One electron on the bare nuclei of C₃H₇NO (SMILES NCCC=O)

The 12 nuclei of C₃H₇NO are fixed by this idealized Z-matrix, in bohr and degrees:
N1
C2 N1 2.75
C3 C2 2.9 N1 110
C4 C3 2.85 C2 112 N1 180
O5 C4 2.3 C3 125 C2 −5
H6 N1 1.95 C2 110 C3 −65
H7 N1 1.95 C2 109 C3 180
H8 C2 2.05 N1 109 H6 55
H9 C2 2.05 N1 109 H6 170
H10 C3 2.05 C2 111 N1 −60
H11 C3 2.05 C2 111 N1 60
H12 C4 2.1 C3 115 C2 175
One nonrelativistic electron in ℝ³ has H = −½Δ − Σ Zᵢ/rᵢ in atomic units. We enclose the deepest levels of this ion, C₃H₇NO³⁹⁺.

Bounds are rounded outwards (lower ones down, upper ones up). Percentages come from the printed numbers.

Near a nucleus Z, the other 11 attract by Φ + U₁ + U₂ + …, where the multipole Uₗ has the angular mean square (Mₗrˡ)²/(2l+1), so M₁ is the field. Its 1s level should be near e = −Z²/2 − Φ. Distances are shown rounded, but all sums use them unrounded.
N1: Φ = 6/2.75 + 6/4.63 + 6/7.17 + 8/8.04 + 2×1/1.95 + 2×1/3.93 + 2×1/5.13 + 1/8.80 ≈ 7.348, so e ≈ −31.848. The fields, 0.79 from C2, 0.28 from C3, 0.26 from H6, 0.26 from H7 and 7 more, combine to M₁ = 1.27; M₂ = 0.320 and M₃ = 0.194.
C2: Φ = 7/2.75 + 6/2.9 + 6/4.77 + 8/5.32 + 1/3.88 + 1/3.85 + 2×1/2.05 + 2×1/4.11 + 1/6.66 ≈ 9.507, so e ≈ −27.507. The fields, 0.93 from N1, 0.71 from C3, 0.28 from O5, 0.26 from C4 and 7 more, combine to M₁ = 0.756; M₂ = 0.338 and M₃ = 0.240.
C3: Φ = 7/4.63 + 6/2.9 + 6/2.85 + 8/4.58 + 1/5.10 + 1/6.33 + 1/4.07 + 1/4.17 + 2×1/2.05 + 1/4.19 ≈ 9.489, so e ≈ −27.489. The fields, 0.74 from C4, 0.71 from C2, 0.38 from O5, 0.33 from N1 and 7 more, combine to M₁ = 0.957; M₂ = 0.280 and M₃ = 0.229.
C4: Φ = 7/7.17 + 6/4.77 + 6/2.85 + 8/2.3 + 1/7.72 + 1/8.60 + 1/5.22 + 1/5.30 + 2×1/3.98 + 1/2.1 ≈ 9.424, so e ≈ −27.424. The fields, 1.5 from O5, 0.74 from C3, 0.26 from C2, 0.23 from H12 and 7 more, combine to M₁ = 1.30; M₂ = 0.696 and M₃ = 0.363.
O5: Φ = 7/8.04 + 6/5.32 + 6/4.58 + 6/2.3 + 1/8.77 + 1/9.07 + 1/5.19 + 1/5.32 + 1/5.89 + 1/5.80 + 1/3.81 ≈ 7.129, so e ≈ −39.129. The fields, 1.1 from C4, 0.29 from C3, 0.21 from C2, 0.11 from N1 and 7 more, combine to M₁ = 1.74; M₂ = 0.544 and M₃ = 0.217.

Cutting space into disjoint balls and their exterior, with Neumann conditions, lowers every level. For a nucleus alone in a ball of radius d, the slopes of hydrogen's regular s and p solutions at Zd give floors, in units of Z²: O (d = 1) has its first two levels above −0.501×64 and −0.159×64; N (d = 0.8) has its first two levels above −0.503×49 and −0.181×49; C (d = 0.9) has its first two levels above −0.504×36 and −0.183×36; H (d = 0.6) has no level under −2.557. In C4's ball the others attract by at most Σ Z/(distance − 0.9) ≈ 7/6.27 + 6/3.87 + 6/1.95 + 8/1.4 + 1/6.82 + 1/7.70 + 1/4.32 + 1/4.40 + 2×1/3.08 + 1/1.2, which rounds up to 13.7. The exterior's potential is harmonic, so it is lowest on some ball's surface. For each ball, here are that attraction, the floors under its first two levels, and the floor under the potential on its surface.
ball | others | first | second | surface
N1 | 9.7 | −34.4 | −18.6 | −18.5
C2 | 13.4 | −31.6 | −20.0 | −20.1
C3 | 13.3 | −31.5 | −19.9 | −20.0
C4 | 13.7 | −31.9 | −20.3 | −20.4
O5 | 10.2 | −42.3 | −20.4 | −18.2
H8 (the worst H) | 12.5 | −15.1 | – | −14.2
So at most 5 levels lie under ρ = −20.4, set by C4's surface, and the ground energy is at least −42.3, against −800 for the united atom.

With that count, Temple's lower bound lies about σ²/(−20.4 − e) under the energy of a trial function with variance σ². A plain 1s has σ² ≈ M₁²/Z² + 9M₂²/2Z⁴ + 45M₃²/Z⁶. The factor 1 + Σ Uₗ(1/(lZ²) + r/((l+1)Z)), over l ≤ L, cancels those multipoles and gains about 9M₁²/4Z⁴ + 15M₂²/2Z⁶ + 525M₃²/8Z⁸.
N1: σ² ≈ 1.27²/49 + 0.320²/534 + 0.194²/2614 ≈ 0.033, and with every remainder bounded it is at most 0.034, costing 0.034/11.4 = 0.0030. Polarizing gains 0.0015 + 6.5×10⁻⁶ + 4.3×10⁻⁷, and leaves σ² ≤ 0.00030, 4.1×10⁻⁵, 2.2×10⁻⁵ for L = 1, 2, 3.
C2: σ² ≈ 0.756²/36 + 0.338²/288 + 0.240²/1037 ≈ 0.016, and with every remainder bounded it is at most 0.017, costing 0.017/7.11 = 0.0024. Polarizing gains 0.00099 + 1.8×10⁻⁵ + 2.3×10⁻⁶, and leaves σ² ≤ 0.00051, 9.0×10⁻⁵, 1.9×10⁻⁵ for L = 1, 2, 3.
C3: σ² ≈ 0.957²/36 + 0.280²/288 + 0.229²/1037 ≈ 0.026, and with every remainder bounded it is at most 0.027, costing 0.027/7.09 = 0.0038. Polarizing gains 0.0016 + 1.3×10⁻⁵ + 2.0×10⁻⁶, and leaves σ² ≤ 0.00039, 9.7×10⁻⁵, 3.1×10⁻⁵ for L = 1, 2, 3.
C4: σ² ≈ 1.30²/36 + 0.696²/288 + 0.363²/1037 ≈ 0.049, and with every remainder bounded it is at most 0.049, costing 0.049/7.02 = 0.0070. Polarizing gains 0.0029 + 7.8×10⁻⁵ + 5.1×10⁻⁶, and leaves σ² ≤ 0.0022, 0.00031, 0.00012 for L = 1, 2, 3.
O5: σ² ≈ 1.74²/64 + 0.544²/910 + 0.217²/5825 ≈ 0.048, and with every remainder bounded it is at most 0.048, costing 0.048/18.7 = 0.0026. Polarizing gains 0.0017 + 8.5×10⁻⁶ + 1.8×10⁻⁷, and leaves σ² ≤ 0.00047, 3.5×10⁻⁵, 2.4×10⁻⁵ for L = 1, 2, 3.

Lehmann's method treats the 5 functions together: if (H−λ)(H−ρ) is negative on the span of m of them, m levels lie between λ and ρ. Terms between sites are bounded by Cauchy–Schwarz. This and Ritz's upper bounds take 0.7 s of interval arithmetic. The table has each level's enclosure without polarization, its widths before rounding as L grows, and the best enclosure.
level | near | L=0 | widths at L=1, 2, 3 | best | width/Φ
1 | O5 | [−39.1312, −39.1285] | 2×10⁻⁵, 2×10⁻⁶, 1×10⁻⁶ | [−39.130235, −39.130233] | 3×10⁻⁵%
2 | N1 | [−31.8512, −31.8482] | 3×10⁻⁵, 3×10⁻⁶, 2×10⁻⁶ | [−31.849734, −31.849732] | 3×10⁻⁵%
3 | C2 | [−27.5091, −27.5067] | 8×10⁻⁵, 2×10⁻⁵, 1×10⁻⁵ | [−27.50778, −27.50776] | 0.0002%
4 | C3 | [−27.4927, −27.4889] | 6×10⁻⁵, 2×10⁻⁵, 2×10⁻⁵ | [−27.49057, −27.49055] | 0.0002%
5 | C4 | [−27.4306, −27.4235] | 0.0003, 5×10⁻⁵, 2×10⁻⁵ | [−27.42656, −27.42653] | 0.0003%

The C levels spread over at least 0.0812, from C2 up to C4. To more digits C4's e is in [−27.4235285, −27.4235284], so level 5 lies between 0.00300 and 0.00304 below it. The balls' −42.3 was 8.1% too low.